Thermal magnetization of the spin-½ XY antiferromagnet in a field on the prismatic pentagonal lattice with two types of bond at T = 5

The infinite prismatic pentagonal lattice has sites A, B and C in each cell (x,y). With a bare letter meaning cell 0, the bonds of type 1 are the translates of A–B, A–B(−1,0) and C–C(1,0); those of type 2 are the translates of A–C(0,−1) and B–C. Each site has Pauli matrices X, Y, Z, and H is the sum of XᵢXⱼ + YᵢYⱼ over bonds of type 1, (1/2) XᵢXⱼ + (1/2) YᵢYⱼ over bonds of type 2 and −Zᵢ over sites. Bound ⟨Z₁⟩, where spin 1 is on A, in any equilibrium state at temperature T = 5 that has all of H's symmetries.

Bounds are rounded outwards (lower ones down, upper ones up), unless marked "about". Gaps come from the printed numbers.

In equilibrium no local operator a can lower the free energy, which gives the energy–entropy balance ⟨a†[H,a]⟩/T ≥ ⟨a†a⟩ ln(⟨a†a⟩/⟨aa†⟩). The right side is convex, and so at least its tangent (1 + t)⟨a†a⟩ − c⟨aa†⟩ whenever c ≥ eᵗ.

Number the nearby sites 2 = B, 3 = B(−1,0), 4 = C(0,−1), 5 = A(1,0), 6 = C. Then [H, X₁] = −2iZ₁Y₂ − 2iZ₁Y₃ − iZ₁Y₄ − 2iY₁ and [H, Z₁] = −2iY₁X₂ + 2iX₁Y₂ − 2iY₁X₃ + 2iX₁Y₃ − iY₁X₄ + iX₁Y₄, and so on. Symmetry, with complex conjugation, reduces the averages needed below to m₁ = ⟨Z₁⟩, m₂ = ⟨X₁X₂⟩, m₃ = ⟨Z₁Z₂⟩, m₄ = ⟨X₁X₄⟩, m₅ = ⟨Z₁X₂X₃⟩, m₆ = ⟨Z₁X₂X₄⟩, m₇ = ⟨X₂X₃⟩, m₈ = ⟨X₂X₄⟩, m₉ = ⟨X₁X₂Z₃⟩ and m₁₀ = ⟨X₁Z₂X₄⟩. Each inequality is scaled to whole numbers.

For a lower bound:
a = X₂ + iY₂ − X₁ − iY₁ has ⟨a†a⟩ = 4 − 4m₁ − 4m₂, ⟨aa†⟩ = 4 + 4m₁ − 4m₂ and ⟨a†[H,a]⟩ = −8 + 16m₁ − 8m₂ − 8m₃ − 4m₄ + 8m₅ + 4m₆, and with t = 1/8, c = 17/15 gives −47 + 367m₁ − 49m₂ − 48m₃ − 24m₄ + 48m₅ + 24m₆ ≥ 0.
a = X₂ + iY₂ + X₁ + iY₁ has ⟨a†a⟩ = 4 − 4m₁ + 4m₂, ⟨aa†⟩ = 4 + 4m₁ + 4m₂ and ⟨a†[H,a]⟩ = −8 − 24m₂ + 8m₃ − 4m₄ − 8m₅ − 4m₆, and with t = 1/4, c = 9/7 gives −51 + 355m₁ − 163m₂ + 56m₃ − 28m₄ − 56m₅ − 28m₆ ≥ 0.
a = X₂ + iY₂ − X₁Z₂ − iY₁Z₂ has ⟨a†a⟩ = 4 − 4m₁ − 4m₂, ⟨aa†⟩ = 4 + 4m₁ + 4m₂ and ⟨a†[H,a]⟩ = −16m₂ − 8m₄ + 8m₇ + 4m₈ + 8m₉ + 4m₁₀, and with t = 1, c = 11/4 gives 15 + 95m₁ + 79m₂ − 8m₄ + 8m₇ + 4m₈ + 8m₉ + 4m₁₀ ≥ 0.
Added with weights 5, 4, 11, these make −274 + 4300m₁ − 28m₂ − 16m₃ − 320m₄ + 16m₅ + 8m₆ + 88m₇ + 44m₈ + 88m₉ + 44m₁₀ ≥ 0. As no m exceeds 1 in size, m₁ ≥ −189/2150, about −0.088.

For an upper bound:
a = X₂ − iY₂ − X₁ + iY₁ has ⟨a†a⟩ = 4 + 4m₁ − 4m₂, ⟨aa†⟩ = 4 − 4m₁ − 4m₂ and ⟨a†[H,a]⟩ = 8 − 24m₂ − 8m₃ − 4m₄ − 8m₅ − 4m₆, and with t = 1/2, c = 5/3 gives 17 − 95m₁ − 41m₂ − 12m₃ − 6m₄ − 12m₅ − 6m₆ ≥ 0.
a = X₂ − iY₂ + X₁ − iY₁ has ⟨a†a⟩ = 4 + 4m₁ + 4m₂, ⟨aa†⟩ = 4 − 4m₁ + 4m₂ and ⟨a†[H,a]⟩ = 8 + 16m₁ − 8m₂ + 8m₃ − 4m₄ + 8m₅ + 4m₆, and with t = 1, c = 11/4 gives 23 − 79m₁ + 7m₂ + 8m₃ − 4m₄ + 8m₅ + 4m₆ ≥ 0.
a = X₁X₂ − iX₁Y₂ − iY₁X₂ − Y₁Y₂ has ⟨a†a⟩ = 4 + 8m₁ + 4m₃, ⟨aa†⟩ = 4 − 8m₁ + 4m₃ and ⟨a†[H,a]⟩ = 16 + 32m₁ − 16m₂ + 16m₃ − 8m₄ − 16m₉ − 8m₁₀, and with t = 3/2, c = 9/2 gives 7 − 31m₁ − 2m₂ + 7m₃ − m₄ − 2m₉ − m₁₀ ≥ 0.
a = X₂ + X₁ − iY₁Z₂ − iZ₁Y₂ has ⟨a†a⟩ = 4 + 4m₃, ⟨aa†⟩ = 4 + 8m₂ − 4m₃ and ⟨a†[H,a]⟩ = 8 + 16m₁ − 16m₂ + 8m₃ − 8m₄, and with t = 3/2, c = 9/2 gives 12 + 4m₁ + 41m₂ − 33m₃ − 2m₄ ≥ 0.
Added with weights 2, 3, 9, 2, these make 190 − 698m₁ + 3m₂ − 3m₃ − 37m₄ − 18m₉ − 9m₁₀ ≥ 0. As no m exceeds 1 in size, m₁ ≤ 130/349, about 0.372.

Imposing this for every a on k connected sites, at 12 equally spaced t up to ±1.1, with stationarity and positive density matrices on k + 1 sites, is a semidefinite program. Gaps are relative to the last interval's midpoint, 0.178.
k | shapes of k sites | unknown averages | m₁ ≥ | m₁ ≤ | gap | time
1 | 2 | 8 | −0.169 | 0.406 | 323% | 0.2 s
2 | 3 | 35 | 0.078 | 0.267 | 106% | 0.5 s
3 | 5 | 233 | 0.119 | 0.236 | 66% | 8 s

At k = 3, the range is [−1.000, 1.000] without the balance inequalities, [0.111, 0.428] with only the negative t, [0.104, 0.236] with only the positive t, and [0.117, 0.239] with four t up to ±0.9. Leaving out stationarity gives [0.118, 0.237]. At other temperatures, with the t spaced to suit, it is [0.046, 0.054] at T = 20, [0.082, 0.112] at T = 10, [0.103, 0.435] at T = 5/2 and [0.033, 0.594] at T = 5/4.